Local-energy lower bounds in the S sector of charges −3, −1, +5 with masses 2, 1, 3

Particles 1, 2 and 3 have charges −3, −1, +5 and masses 2, 1, 3, and move in continuous space. With ħ = 1,
H = p₁²/4 + p₂²/2 + p₃²/6 − 15/r₁ − 5/r₂ + 3/r₁₂,
where r₁ and r₂ are measured from particle 3 and p₃ = −p₁ − p₂.
The S sector has L = 0 and even parity. Its continuum starts at E∞ = −135, the 1s energy of the pair (1, 3), whose reduced mass is 1.2. Bound the bottom E₁ of its spectrum from below without knowing any higher level, with gaps relative to the binding energy B = E∞ − E₁.

Bounds and the final range are rounded outwards (lower ends down, upper ends up). Gaps come from the printed numbers.

Barta's inequality. Take φ = exp(−S), which needn't be normalizable. Writing ψ = φf gives ⟨H⟩ = ∫ |φ|² Σᵢ|∇ᵢf|²/(2mᵢ) + ⟨Hφ/φ⟩, so E₁ is at least the infimum of the local energy Hφ/φ = V + Σᵢ(ΔᵢS − |∇ᵢS|²)/(2mᵢ). The poles of the potential V cancel if S's slope in each distance is exactly that pair's reduced mass times its attraction, here 1.2 × 15, 0.75 × 5 and −(2/3) × 3. That gives S₀ = 18r₁ + 3.75r₂ − 2r₁₂ and, with θᵢ the angle at particle i,
Hφ/φ = −147.375 + 18 cos θ₁ + 7.5 cos θ₂ − 22.5 cos θ₃.
This is least on a straight line, since a stationary triangle would need all three cosines' coefficients to share a strict sign. With particle 1, 2 or 3 in the middle it is −180.375, −159.375 or −99.375, so E₁ ≥ −180.375. Dropping the repulsion and p₃² gives −237.5, which is worse. From above, 111 Hylleraas terms give E₁ ≤ −136.7056, which sets the scale B ≈ 1.706.

Cubic corrections. Take S = S₀ + P/(ℓ² + r₁² + r₂²) with ℓ = 0.1, where the cubic P leaves those slopes unchanged wherever two particles meet. Hφ/φ is concave in P, so the best P solves a convex problem. Its terms were dropped one at a time, always the one least missed on a sample of triangles. The table admits them in the reverse order, and gives the best bound so far:
term added | E₁ ≥ | gap/B
r₂(r₁² − r₁₂²) | −180.375 | 26
r₂² | −176.4 | 23
[r₁r₂(r₁ + r₂ − r₁₂) + r₁₂(r₁² + r₂²)/2] | −171 | 20
r₁³ | −150.4 | 8.0
r₁(r₂² − r₁₂²) | −147 | 6.0
r₁₂³ | −146.61 | 5.8
r₂³ | −143.37 | 3.9
r₁² | −140.93 | 2.5
r₁₂² | −140.67 | 2.3
r₁₂(r₁² − r₂²) | −140.53 | 2.2
With all the terms, ℓ = 0.05 gives −141.66, ℓ = 0.3 gives −143.32 and ℓ = 0.6 gives −149.

Certificates. Clearing denominators turns Hφ/φ − E into a polynomial of degree 11, and its Bernstein coefficients are checked to be nonnegative on boxes of size and shape that cover all triangles, however large. With P's coefficients rounded, which can cost a little,
P = 0.106r₂² − 3.11r₁³ − 1.56r₂(r₁² − r₁₂²) + 1.28[r₁r₂(r₁ + r₂ − r₁₂) + r₁₂(r₁² + r₂²)/2] proves E₁ ≥ −150.4;
P = 0.328r₁² + 0.181r₂² − 3.64r₁³ − 1.18r₂³ − 0.697r₁₂³ − 1.5r₁(r₂² − r₁₂²) − 2.1r₂(r₁² − r₁₂²) + 2.2[r₁r₂(r₁ + r₂ − r₁₂) + r₁₂(r₁² + r₂²)/2] proves E₁ ≥ −140.98. On a few triangles, the local energy of S₀ compares as follows with that for the last P, whose three parts use the unrounded slopes:
r₁, r₂, r₁₂ | Hφ/φ for S₀ | S's three slopes | V | terms linear in S | quadratic term | Hφ/φ
0.03, 0.06, 0.03 | −180.4 | 18.6, 4.34, −1.35 | −483.3 | 550.1 | −191.6 | −124.8
0.03, 0.06, 0.06 | −141.9 | 18.6, 4.66, −1.04 | −533.3 | 596.4 | −160.6 | −97.5
0.03, 0.06, 0.09 | −99.4 | 18.8, 5.20, −0.977 | −550.0 | 633.0 | −119.7 | −36.7
0.06, 0.03, 0.03 | −159.4 | 17.9, 4.27, −1.43 | −316.67 | 363.16 | −165.75 | −119.26
0.06, 0.09, 0.12 | −122.8 | 17.8, 4.41, −0.256 | −280.6 | 293.0 | −136.6 | −124.2
0.06, 0.3, 0.3 | −140.5 | 17.8, 2.32, 0.965 | −256.67 | 258.14 | −140.99 | −139.52
0.15, 0.06, 0.12 | −147.7 | 15.1, 4.50, −0.254 | −158.3 | 180.2 | −121.7 | −99.8
0.18, 0.24, 0.3 | −130.6 | 15.5, 3.41, 0.802 | −94.2 | 83.3 | −114.5 | −125.4

What holds the cubic bound down at ℓ = 0.1. The dual optimum (uncertified) is a distribution over the triangles where Hφ/φ is least. Each row merges nearby triangles and shows the heaviest:
weight | r₁, r₂, r₁₂
41% | 0.074, 0.215, 0.250
41% | infinitely large, as ≈ 0 : 1.00 : 1.00 (flat)
8% | infinitely large, as 1.00 : 1.00 : ≈ 0 (flat)
5% | 0.0604, 0.0702, 0.0098 (flat)
3% | 0.037, 0.149, 0.112 (flat)
1% | ≈ 0, 0.228, 0.228 (flat)
1% | all others

Higher degrees. Take S = S₀ + P/(ℓ² + r₁² + r₂²)ⁿ, with P of degree 2n + 1 and ℓ from a coarse scan:
n | coefficients | ℓ | E₁ ≥ | gap/B | seconds
1 | 10 | 0.1 | −140.53 | 2.2 | 1
2 | 40 | 0.1 | −137 | 0.17 | 10
3 | 98 | 0.1 | −136.7459 | 0.024 | 90
So −136.7459 ≤ E₁ ≤ −136.7056. The binding energy lies between 1.7056 and 1.7459.